Smearing bounds for an electron gas in four bands

Point charges Z fill space on a rigid background of charge density −3/(4πr_s³), with Coulomb forces, in Hartree units. We bound the ground-state energy per particle, ε, at r_s = 0.3, 1, 15 and 80.

Species | Fixed share | Z | Principal masses | Statistics
A | 0.1 | 1 | 1 | Fermi, eight flavours
B | 0.1 | 1 | 2 | Fermi, four flavours
C | 0.7 | 1 | 3 | Fermi, eight flavours
D | 0.1 | 1 | 4, 4, 8 | Fermi, four flavours

Bounds are rounded outwards (lower ones down, upper ones up), and each species' trial energy is rounded up. Gaps come from the printed numbers.

Following Lieb and Narnhofer, smear each charge over a radius R, with a share Q(y) of it within yR. By Newton's theorem that lowers the repulsion, and with the self-energies Z²α/R added the electrostatic energy is positive. Here α = (1 + ∫₀¹Q²/y² dy)/2. The background costs ZβR²/(2r_s³) more, with β = ∫₀¹y² dQ. The best R = r_s∛(Zα/β) bounds the potential energy by −cZ^(5/3)/r_s, where c = (3/2)∛(α²β).

(a) The density ∝ y(1 + y³)(1 − y²) has Q = (63/29)y⁴ − (42/29)y⁶ + (36/29)y⁷ − (28/29)y⁹, so Q²/y² = (3969/841)y⁶ − (5292/841)y⁸ + (4536/841)y⁹ + (1764/841)y¹⁰ − (6552/841)y¹¹ + (1296/841)y¹² + (2352/841)y¹³ − (2016/841)y¹⁴ + (784/841)y¹⁶. Then 2α = 1 + 567/841 − 588/841 + 2268/4205 + 1764/9251 − 546/841 + 1296/10933 + 168/841 − 672/4205 + 784/14297 = 12973926/10222355, and β = 42/29 − 63/58 + 28/29 − 252/319 = 343/638. So ∛(α/β) = 1.057 and c ≤ 0.9007.

(b) The density ∝ (1 + y)(1 − y²)/y² has Q = (12/11)y + (6/11)y² − (4/11)y³ − (3/11)y⁴, so Q²/y² = 144/121 + (144/121)y − (60/121)y² − (120/121)y³ − (20/121)y⁴ + (24/121)y⁵ + (9/121)y⁶. Then 2α = 1 + 144/121 + 72/121 − 20/121 − 30/121 − 4/121 + 4/121 + 9/847 = 2018/847, and β = 4/11 + 3/11 − 12/55 − 2/11 = 13/55. So ∛(α/β) = 1.715 and c ≤ 1.0423.

(c) The density ∝ y³(1 + 3y)(1 − y³) has Q = (105/116)y⁶ + (135/58)y⁷ − (35/58)y⁹ − (189/116)y¹⁰, so Q²/y² = (11025/13456)y¹⁰ + (14175/3364)y¹¹ + (18225/3364)y¹² − (3675/3364)y¹³ − (38745/6728)y¹⁴ − (25515/3364)y¹⁵ + (1225/3364)y¹⁶ + (6615/3364)y¹⁷ + (35721/13456)y¹⁸. Then 2α = 1 + 11025/148016 + 4725/13456 + 18225/43732 − 525/6728 − 2583/6728 − 25515/53824 + 1225/57188 + 735/6728 + 35721/255664 = 2925519429/2486076736, and β = 315/464 + 105/58 − 315/638 − 315/232 = 3255/5104. So ∛(α/β) = 0.9735 and c ≤ 0.9066.

The uniform ball has α = β = 3/5 and c = 9/10, the best of these. Ideal Fermi seas, with the masses' geometric mean, bound the kinetic energy by (0.1 × 0.094472 + 0.1 × 0.074982 + 0.7 × 0.11523 + 0.1 × 0.029757)/r_s² = 0.10058/r_s². From above, fermions take the best of a Fermi sea, a polarized one and a polarized determinant of Gaussians on a bcc lattice. The species are either mixed but independent, or apart in neutral domains, and the table has each one's energy per particle.

r_s | 0.3 | 1 | 15 | 80
ε ≥, (a) | −1.885 | −0.8002 | −0.05960 | −0.01125
ε ≥, (b) | −2.357 | −0.9418 | −0.06904 | −0.01302
ε ≥, (c) | −1.905 | −0.8061 | −0.06000 | −0.01132
ε ≥, uniform balls | −1.883 | −0.7995 | −0.05956 | −0.01124
A mixed | 0.604 (sea) | −0.0394 (sea) | −0.01956 (crystal) | −0.00453 (crystal)
B mixed | 0.271 (sea) | −0.0938 (sea) | −0.02195 (crystal) | −0.00472 (crystal)
C mixed | 0.427 (sea) | −0.1410 (sea) | −0.04052 (crystal) | −0.00893 (crystal)
D mixed | −0.226 (sea) | −0.2011 (crystal) | −0.02398 (crystal) | −0.00489 (crystal)
ε ≤, mixed | 0.364 | −0.1321 | −0.03491 | −0.00766
A apart | 3.911 (sea) | 0.1499 (sea) | −0.03405 (crystal) | −0.00909 (crystal)
B apart | 2.655 (sea) | −0.0156 (sea) | −0.04149 (crystal) | −0.00971 (crystal)
C apart | 0.662 (sea) | −0.1424 (sea) | −0.04482 (crystal) | −0.00998 (crystal)
D apart | 0.336 (sea) | −0.2231 (polarized) | −0.04792 (crystal) | −0.01024 (crystal)
ε ≤, apart | 1.154 | −0.1085 | −0.04372 | −0.00989
best gap/(0.9/r_s) | 75% | 74% | 26% | 12%